Casimir inequalities for a spin-(½, 1, ½, ½) Heisenberg strip with four sites, one square and two pendant spins per cell

Each cell n ∈ ℤ has spins aₙ, bₙ, cₙ and dₙ of lengths ½, 1, ½ and ½ (ħ = 1), and

H = Σₙ [aₙ·bₙ + 2 (aₙ·aₙ₊₁ + bₙ·cₙ + bₙ·dₙ) + bₙ·bₙ₊₁].

Bound the ground-state energy per cell, e, in exact rationals by adding angular momenta.

Bounds and percentage ranges are rounded outwards (lower ends down, upper ends up). The gap and percentages come from the printed bounds.

Averaged over n, let x = ⟨aₙ·bₙ⟩, y = ⟨aₙ·aₙ₊₁⟩, z = ⟨bₙ·cₙ + bₙ·dₙ⟩/2 and u = ⟨bₙ·bₙ₊₁⟩, so that e = x + 2y + 4z + u. A block here is two groups of spins, with one coupling inside each and one between them. The pairs in a group of total length A add up to [A(A + 1) − Σs(s + 1)]/2, and groups of lengths A ≥ B have a scalar product in [−B(A + 1), AB]. A block's lowest level, averaged over its images under the lattice's symmetries, is a linear inequality on the means, and a linear program combines these.

Single bonds give x ≥ −1, y ≥ −3/4, z ≥ −1 and u ≥ −2, so e ≥ −1 − 3/2 − 4 − 2 = −17/2 = −8.5.

Blocks of three spins:
- a₁·(b₁ + a₂) ≥ −½×(3/2 + 1), so x + y ≥ −5/4 (the last optimum had −7/4).
- a₂·(a₁ + a₃) ≥ −½×(1 + 1), so y ≥ −1/2 (was −3/4).
- b₂·(b₁ + b₃) ≥ −1×(2 + 1), so u ≥ −3/2 (was −2).
Then e = (x + y) + y + 4z + u ≥ −5/4 − 1/2 − 4 − 3/2 = −29/4 = −7.25. An optimal point is x = −3/4, y = −1/2, z = −1, u = −3/2.

Blocks of four spins:
- a₂·(a₁ + b₂ + a₃) ≥ −½×(2 + 1), so x + 2y ≥ −3/2 (was −7/4).
- b₁·(c₁ + d₁ + b₂) ≥ −1×(2 + 1), so 2z + u ≥ −3 (was −7/2).
Then e = (x + 2y) + 2z + (2z + u) ≥ −3/2 − 2 − 3 = −13/2 = −6.5. An optimal point is x = −1/2, y = −1/2, z = −1, u = −1. Such blocks of five or six gain nothing in x, y, z and u alone.

All two-group blocks of up to six among nine consecutive spins (ordered a₁, b₁, c₁, d₁, a₂, …), with 18 unknowns, stay at −13/2.

From above, take products of blocks in which two groups at full length are coupled to their least total spin. The projection theorem gives the moments, and a bond between blocks has their product. Periods of 1 and 2 cells were searched.
- Single spins, repeated every two cells: point a₁, c₁, d₁, b₂ up and b₁, a₂, c₂, d₂ down. Then x = −1/2, y = −1/4, z = −1/2 and u = −1, so e ≤ −4.
- Pairs: nothing lower was found.
- Up to five spins, repeated every two cells: couple a₁ with a₂ to a singlet, so that ⟨a₁·a₂⟩ = −3/4; couple b₁ with c₁ + d₁ (spin 1) to a singlet, so that, for example, ⟨b₁·c₁⟩ = −1; likewise b₂ with c₂ + d₂. Then x = 0, y = (−3/4 + 0)/2 = −3/8, z = −1 and u = 0, so e ≤ −19/4 = −4.75.

Numerically, weighted clusters of 11 spins certify e ≥ −5.699 (0.5 s for the best cluster tried), and a matrix-product state of bond dimension 32 certifies e ≤ −5.480 (2 s). The gap between the rational bounds −13/2 and −19/4 is 1.75, about 32% of |e| ≈ 5.480. By the numerical bounds, the rational lower bound's own error is 45 to 59% of that gap.

The matrix-product state has x = −0.440, y = −0.400, z = −0.868 and u = −0.767 (uncertified). Its excess over −13/2 is the sum of each inequality's slack times its multiplier:

inequality | slack | multiplier | product
x + 2y ≥ −3/2 | 0.260 | 1 | 0.260
z ≥ −1 | 0.132 | 2 | 0.264
2z + u ≥ −3 | 0.497 | 1 | 0.497

These products, from the rounded means, add up to 1.021.

With coupling J on the x and u bonds, e = Jx + 2y + 4z + Ju. Other blocks then matter too:
- b₂·(b₁ + c₂ + d₂ + b₃) ≥ −1×(3 + 1), so z + u ≥ −2.
- b₁·(a₁ + c₁ + d₁ + b₂) ≥ −1×(5/2 + 1), so x + 2z + u ≥ −7/2.
- b₂·(b₁ + a₂ + c₂ + d₂ + b₃) ≥ −1×(7/2 + 1), so x + 2z + 2u ≥ −9/2.
- b₂·(b₁ + a₂ + b₃) ≥ −1×(5/2 + 1), so x + 2u ≥ −7/2.

J | optimal x, y, z, u | e ≥
0 to 3 | −1/2, −1/2, −1, −1 | −5 − (3/2)J
3 to 4 | −1, −1/4, −3/4, −1 | −7/2 − 2J
4 to 8 | −1, −1/4, −1/2, −5/4 | −5/2 − (9/4)J